Ground-state bootstrap of a double well coupled to two harmonic modes

On the whole of ℝ³, with ħ = 1, H = ½(p_x² + p_y² + p_z²) + V and
  V = 0.25(x² − 1)² − 0.1x + 0.5(y − x/2)² + 0.25(z − y)².
Bound the ground energy E₀ on both sides.

Bounds, including derived ones, are rounded outwards (lower ones down, upper ones up). Widths, growth factors and percentages come from the printed numbers, and keep two significant digits.

Expanded, V = 0.25x⁴ − 0.375x² − 0.5xy + 0.75y² − 0.5yz + 0.25z² − 0.1x + 0.25. The partial derivatives of V are
  V_x = x³ − 0.75x − 0.5y − 0.1
  V_y = −0.5x + 1.5y − 0.5z
  V_z = −0.5y + 0.5z
Stationarity, ⟨[H, O]⟩ = 0, gives
  O = xp_x: ⟨p_x²⟩ = ⟨x⁴⟩ − 0.75⟨x²⟩ − 0.5⟨xy⟩ − 0.1⟨x⟩
  O = yp_y: ⟨p_y²⟩ = −0.5⟨xy⟩ + 1.5⟨y²⟩ − 0.5⟨yz⟩
  O = zp_z: ⟨p_z²⟩ = −0.5⟨yz⟩ + 0.5⟨z²⟩
  O = p_x: ⟨x³⟩ − 0.75⟨x⟩ − 0.5⟨y⟩ − 0.1 = 0
  O = p_y: −0.5⟨x⟩ + 1.5⟨y⟩ − 0.5⟨z⟩ = 0
So E₀ = ⟨ε⟩, with ε = 0.75x⁴ − 0.75x² − xy + 1.5y² − yz + 0.5z² − 0.15x + 0.25.

Every state has ⟨O†O⟩ ≥ 0, and the ground state also has ⟨O†[H, O]⟩ ≥ 0, as O cannot lower its energy. For O = ∂_x + W, with a polynomial W, these are ⟨P⟩ ≥ 0 and ⟨N⟩ ≥ 0, where
  P = xV_x + W² − W_x, N = ½V_xx − 2WV_x + 0.5|∇W|², and likewise in the other variables.

From below:
  O = ∂_x − 0.1 + 0.5x − 0.3y − 0.1z + 0.1x²: P₁ = 1.01x⁴ + 0.1x³ − 0.06x²y − 0.02x²z − 0.52x² − 0.8xy − 0.1xz + 0.09y² + 0.06yz + 0.01z² − 0.4x + 0.06y + 0.02z − 0.49
  O = ∂_y − 0.3x + 1.1y − 0.3z: P₂ = 0.09x² − 1.16xy + 0.18xz + 2.71y² − 1.16yz + 0.09z² − 1.1
  O = ∂_z − 0.1x − 0.3y + 0.6z: P₃ = 0.01x² + 0.06xy − 0.12xz + 0.09y² − 0.86yz + 0.86z² − 0.6
  ε − 0.5P₁ − 0.5P₂ − 0.5P₃ = 0.245x⁴ − 0.05x³ + 0.03x²y + 0.01x²z − 0.54x² − 0.05xy + 0.02xz + 0.055y² − 0.02yz + 0.02z² + 0.05x − 0.03y − 0.01z + 1.345
This equals 1.02 + vᵀGv, where the positive pivots of G's Gaussian elimination show that it is a sum of squares:
  v = (z, y, x², x, 1), G = [0.02, −0.01, 0.005, 0.01, −0.005; −0.01, 0.055, 0.015, −0.025, −0.015; 0.005, 0.015, 0.245, −0.025, −0.28; 0.01, −0.025, −0.025, 0.02, 0.025; −0.005, −0.015, −0.28, 0.025, 0.325], pivots ≈ 0.020, 0.050, 0.24, 0.0052, 0.0031
Hence E₀ ≥ 1.02.

Give weight 1 to x and weight 2 to y, z and each momentum. Both conditions, for all O up to a total weight, and stationarity, for products of two such O, form a semidefinite program in the moments. Its least and greatest ⟨H⟩ bound E₀, and its duals are checked exactly. The width between the bounds is relative to the zero-point energy, E₀ − min V ≈ 1.45.

constraints | free moments | lower | upper | width | seconds
⟨V⟩ with position moments only | 13 | −0.1024 | none | — | 0.01
weight 2, without ⟨O†[H, O]⟩ ≥ 0 | 9 | 1.08 | none | — | 0.02
weight 2 (8 operators) | 10 | 1.08 | 1.55 | 0.32 | 0.03
weight 3 (14 operators) | 28 | 1.3418 | 1.407 | 0.045 | 0.08
weight 4 (35 operators) | 60 | 1.349854 | 1.349891 | 2.6×10⁻⁵ | 1
weight 5 (56 operators) | 136 | 1.34987059 | 1.34987070 | 7.6×10⁻⁸ | 6

Trial states give E₀ ≤ 1.431 (Hartree product) and E₀ ≤ 1.34987067 (24 oscillator states a variable). The bootstrap's upper bound passes the first at weight 3.

With constraints left out at weight 4, each bound's distance from the opposite end of the best interval, [1.34987059, 1.34987067], grows by the factor in brackets:

restriction | lower | upper
momenta appear in no product | 1.338 (×710) | 1.55 (×9800)
no product of two momenta | 1.34970 (×10) | 1.3524 (×120)
no O above weight 2 mixes variables | 1.34932 (×33) | 1.372 (×1100)
no O of weight 4 acts on x | 1.3422 (×460) | 1.385 (×1700)
no O of weight 4 acts on z | 1.34975 (×7.2) | 1.3535 (×180)

The same constraints bound other means. The further columns are uncertified.

mean of | certified at weight 4 | a loose optimum at weight 2, without ⟨O†[H, O]⟩ ≥ 0 | Hartree product state
x | [0.18961, 0.18973] | 0.041 | 0.22
y | [0.09480, 0.09487] | 0.020 | 0.11
z | [0.09480, 0.09487] | 0.020 | 0.11
x² | [0.67073, 0.67097] | 1.16 | 0.63
y² | [0.53437, 0.53442] | 0.62 | 0.42
z² | [0.89796, 0.89801] | 0.97 | 0.72
xy | [0.18677, 0.18689] | 0.39 | 0.024
yz | [0.25162, 0.25168] | 0.33 | 0.012
xz | [0.13965, 0.13976] | 0.31 | 0.024

The covariance of x and y is in [0.16877, 0.16892], so they are correlated. The variance of y is at least 0.525, so the dipole sum rule makes its polarizability at least 4 × 0.525² ≥ 1.102. A Gaussian with variances 0.52, 0.41 and 0.71, centred at (0.17, 0.08, 0.08), gives E₀ ≤ 1.456, above the best upper bound by 7.3% of the zero-point energy.